Three strictly correlated electrons in a row of two Gaussian dots

On a continuous line, the density ρ is a sum of normalized peaks, with weights 0.5 for exp(−x²) and 2.5 for exp(−0.25(x − 2)²). Pairs at distance d repel with w = exp(−d/5)/d. V is the least mean repulsion of any plan, a joint distribution of the three positions with density ρ.

Bounds on the repulsion are rounded outwards (lower ones down, upper ones up), but the terms of a sum to the nearest. Gaps come from the printed numbers.

Let N(x) be the mean number to the left of x. For falling, convex w, Seidl's plan is optimal (Colombo, De Pascale and Di Marino): draw t uniformly from (0, 1), and put the electrons where N(x) = t, t + 1 and t + 2. It keeps the count in every interval as steady as whole numbers allow. Here the electrons' territories meet at x = 0.91 and 2.36.

To bound its energy, cut t into K equal slices. Since w is convex, a pair's mean repulsion in a slice is at least w at its mean distance (Jensen), and at most the chord of w there, drawn across all distances that the positions' ranges allow (w at the least, if they are unbounded). For K = 5, with the chords from unrounded positions:
t | ranges of the positions | mean positions | repulsion ≥ | ≤
0 to 0.2 | −∞ to −0.55, 0.91 to 1.21, 2.36 to 2.66 | −1.02, 1.06, 2.51 | 0.3172 + 0.1398 + 0.5160 ≥ 0.973 | 1.257
0.2 to 0.4 | −0.55 to −0.09, 1.21 to 1.51, 2.66 to 3.00 | −0.302, 1.360, 2.826 | 0.4315 + 0.1710 + 0.5088 ≥ 1.111 | 1.181
0.4 to 0.6 | −0.09 to 0.27, 1.51 to 1.79, 3.00 to 3.41 | 0.09, 1.65, 3.19 | 0.4692 + 0.1735 + 0.4772 ≥ 1.119 | 1.187
0.6 to 0.8 | 0.27 to 0.59, 1.79 to 2.07, 3.41 to 3.99 | 0.43, 1.93, 3.67 | 0.4939 + 0.1614 + 0.4058 ≥ 1.061 | 1.132
0.8 to 1 | 0.59 to 0.91, 2.07 to 2.36, 3.99 to ∞ | 0.75, 2.21, 4.63 | 0.5115 + 0.1186 + 0.2547 ≥ 0.884 | 1.159

Averaging over the slices, with the last upper bound standing for V in gap/V:
K | V ≥ | V ≤ | gap/V | time
1 | 0.99 | no bound | – | 0.02 s
2 | 1.01 | 2.06 | 101% | 0.01 s
5 | 1.0296 | 1.1832 | 15% | 0.03 s
20 | 1.0356 | 1.0494 | 1.3% | 0.06 s
100 | 1.03650 | 1.03771 | 0.12% | 0.3 s
500 | 1.036597 | 1.036731 | 0.013% | 1 s

The dual certificate is the Kantorovich potential u, whose slope at x is the leftward force from the other electrons when one is at x. With u(−∞) = 0, uncertified and from unrounded positions:
x | ρ | N(x) | the others | u′ | u
−1.5 | 0.063 | 0.025 | 0.9, 2.4 | 0.21 | 0.37
−1 | 0.18 | 0.082 | 1.0, 2.5 | 0.30 | 0.50
−0.5 | 0.37 | 0.216 | 1.2, 2.7 | 0.40 | 0.67
0 | 0.54 | 0.447 | 1.6, 3.1 | 0.48 | 0.90
0.5 | 0.62 | 0.741 | 2.0, 3.8 | 0.51 | 1.15
1 | 0.65 | 1.060 | −1.1, 2.4 | 0.26 | 1.38
1.5 | 0.69 | 1.396 | −0.1, 3.0 | 0.06 | 1.45
2 | 0.71 | 1.749 | 0.5, 3.8 | −0.15 | 1.44
2.5 | 0.66 | 2.095 | −0.9, 1.1 | −0.53 | 1.27
3 | 0.55 | 2.401 | −0.1, 1.5 | −0.52 | 1.00
3.5 | 0.40 | 2.639 | 0.3, 1.8 | −0.44 | 0.76
4 | 0.26 | 2.803 | 0.6, 2.1 | −0.33 | 0.57
4.5 | 0.15 | 2.904 | 0.8, 2.2 | −0.24 | 0.43
5 | 0.074 | 2.958 | 0.8, 2.3 | −0.17 | 0.33
5.5 | 0.033 | 2.983 | 0.9, 2.3 | −0.12 | 0.26

Moving the peaks, with their shapes fixed (K = 200):
centres | V ≥ | V ≤
0, 1 | 1.25813 | 1.25862
0, 1.5 | 1.14652 | 1.14701
0, 3 | 0.87653 | 0.87688
0, 4 | 0.79166 | 0.79195